Weighted clusters for the mixed-spin (1/2, 1) Heisenberg model on the floret pentagonal lattice, J = (0.5, 1, 0.5)

Spins 1/2 (A sites) and 1 (B and C sites) sit on the infinite floret pentagonal lattice (the dual of the tiling 3⁴.6). Its 2D cell has nine sites (A, B1 to B6, C1, C2), and B2(0,−1) is B2 shifted by (0,−1) cells. Each cell's 15 bonds form three symmetry classes:
class 1, J₁ = 0.5: A–B1, A–B2(0,−1), A–B3, A–B4, A–B5(1,0), A–B6 (making six-arm stars)
class 2, J₂ = 1: B1–B2, B3–B4(−1,−1), B5–B6 (making dimers)
class 3, J₃ = 0.5: B1–C1, B2–C2, B3–C1(0,−1), B4–C2, B5–C1, B6–C2(−1,−1) (making three-arm stars)
H = Σ J Sᵢ·Sⱼ counts each bond once, with ħ = 1. Bound the ground-state energy per site, e.

Bounds are rounded outwards (lower ones down, upper ones up). Gaps and percentages come from the printed numbers.

Let c₁, c₂, c₃ be the means of ⟨S·S⟩ over each class. Then e = (1/3)c₁ + (1/3)c₂ + (1/3)c₃. Adding angular momenta shows c₁ + c₂ + c₃ ≥ −7/2 on a three-arm star (B1, A, B2, C1). Multiplying by 1/3 gives e ≥ −1.1667.

Any state bounds e from above. These repeat a unit along the given cell vectors, perhaps with commuting or disjoint gates on top, so that interval arithmetic can evaluate them on the infinite lattice.
optimized unit | repeated by | e ≤
27 unentangled spins | (1,2) (1,−1) | −0.6986
18 spins with 30 commuting gates exp(−iθSᶻSᶻ), one a bond, in local axes | (1,2) (1,0) | −0.8925
one 11-site, one 10-site and one 6-site cluster | (1,2) (1,−1) | −0.9120
one 11-site, one 10-site and one 6-site cluster joined by seven 3-site gates | (1,2) (1,−1) | −0.9426

For Anderson's cluster bound, spread one cell's total couplings, 3 for c₁, 3 for c₂ and 3 for c₃, over the matching terms in a cluster, to make an operator W. Averaged over its symmetry copies, ⟨W⟩ = 9e in the ground state, so e ≥ λ/9 for its lowest eigenvalue λ. The weights can be tuned, and other terms added with weights that cancel over equivalent places, since neither changes that average. These are six of 50 clusters tried with tuned weights, each the best trade-off of bound and simplicity in its size range, except IV, picked as a weaker contrast:
I, B1 with two of its three neighbours and two further sites: B1, C1, B2, B3(0,1), A(0,1)
II, B1 with its three neighbours and two further sites: B1, C1, B2, A, B5, B6
III, B1 with its three neighbours and four further sites: B1, C1, B2, A, B5, B6, B3(0,1), A(0,1)
IV, a class-2 bond with its four neighbours and two further sites: B1, B2, C1, C2, A, A(0,1), B5, B6(1,1)
V, a class-3 bond with its four neighbours and three further sites: B1, C1, B3(0,1), B5, B2, A, B6, A(0,1), B4(−1,0)
VI, C1 with its three neighbours and six further sites: C1, B1, B5, B3(0,1), B2, B6, B4(−1,0), A, A(−1,0), A(0,1)

The table has certified lower bounds on e, with the number of free weights in brackets. The gap is from a row's best bound to the best trial state's energy, relative to that energy's magnitude, 0.9426.
cluster | sites | bonds by class | equal weights | tuned weights | added pair terms | added four-site terms | gap | seconds
I | 5 | 2+1+2 | −1.1437 | −1.1208 (2) | −1.1046 (3) | none free | 17% | <0.1
II | 6 | 2+2+2 | −1.1044 | −1.0675 (3) | −1.0317 (8) | none free | 9.5% | 0.1
III | 8 | 4+2+3 | −1.0959 | −1.0498 (6) | −1.0154 (23) | −1.0116 (67) | 7.3% | 2
IV | 8 | 2+1+4 | −1.2266 | −1.1461 (1) | −1.0312 (4) | none free | 9.4% | 0.4
V | 9 | 4+3+3 | −1.0626 | −1.0316 (7) | −1.0017 (37) | not run | 6.3% | 2
VI | 10 | 6+3+3 | −1.0241 | −1.0061 (1) | −0.9970 (2) | not run | 5.8% | 12
On VI, tuned weights close 22% of the gap from −1.0241 and added pair terms 11%.

Number the sites of VI from 1 to 10. Each row's terms share its weight evenly.
for | terms | equal weight | mean in a ground state of that W | tuned weight
c₁ | 2–8, 3–9, 4–10 | 1.5 | 0.116 | 1.86
c₁ | 5–10, 6–8, 7–9 | 1.5 | −0.853 | 1.14
c₂ | 2–5, 3–6, 4–7 | 3 | −1.535 | 3
c₃ | 1–2, 1–3, 1–4 | 3 | −1.169 | 3
Equal weights let c₁ be −0.853 on 5–10 but 0.116 on the equivalent 2–8. Tuning gives these two terms the weights 0.38 and 0.62, and both means become −0.359 in a mixture of the tuned W's lowest states. For total Sᶻ = 1/2, 3/2, 5/2, 7/2, 9/2, W's lowest levels are −9.0545, −9.0539, −8.9230, −7.3644, −5.5041, and no other sector goes below the least of them. With these rounded weights, interval Cholesky factorization proves W ≥ −9.0546, so e ≥ −1.0061.

That optimum still tells apart operators that the lattice makes equivalent. Added terms equalize the set below.
added terms | mean beforehand | weight
S·S on 2–10, 3–8, 4–9 | 0.132 | −0.94
S·S on 5–8, 6–9, 7–10 | 0.297 | 0.94
The four earlier weights are now 2.49, 0.51, 3, 3. With this rounding, W ≥ −8.9735, so e ≥ −0.9971, a gain of 0.009. The table's −0.9970 comes from a separate certificate, with the weights tuned to seven decimals.

The best lower bound is the table's entry for VI with added pair terms, whose certificate isn't printed. So −0.9970 ≤ e ≤ −0.9426, which is 0.2440 to 0.2984 below the unentangled state's −0.6986. Diagonalizing 9 sites with periods (1,0) (0,1) gives an uncertified −0.9553.
uncertified mean | optimum of cluster VI | best trial state | difference × coefficient in e
c₁ | −0.3098 | −0.1765 | 0.0444
c₂ | −1.5997 | −1.6144 | −0.0049
c₃ | −1.0815 | −1.0371 | 0.0148
The last column adds up to 0.0543, which differs from cluster VI's gap of 0.0544 owing to rounding.

Retuning cluster V, without added terms, at other values of J₁ gives these bounds, beside its uncertified means:
J₁ | e ≥ | c₁ | c₂ | c₃
−0.1 | −0.9504 | 0.08 | −1.66 | −1.17
0.1 | −0.9509 | −0.11 | −1.66 | −1.17
0.3 | −0.9796 | −0.31 | −1.61 | −1.14
0.7 | −1.0984 | −0.54 | −1.48 | −1.05
0.9 | −1.1744 | −0.59 | −1.44 | −1.02
1.3 | −1.3412 | −0.65 | −1.37 | −0.96
Used as a trial state at another J₁, the original ground state has energy e + ((2/3)c₁)(J₁ − 0.5), which can't be below that row's bound. Since e ≤ −0.9426, J₁ = 1.3 gives c₁ ≥ (−1.3412 + 0.9426)/(8/15) ≥ −0.748 and J₁ = −0.1 gives c₁ ≤ (−0.9504 + 0.9426)/(−0.4) ≤ 0.020.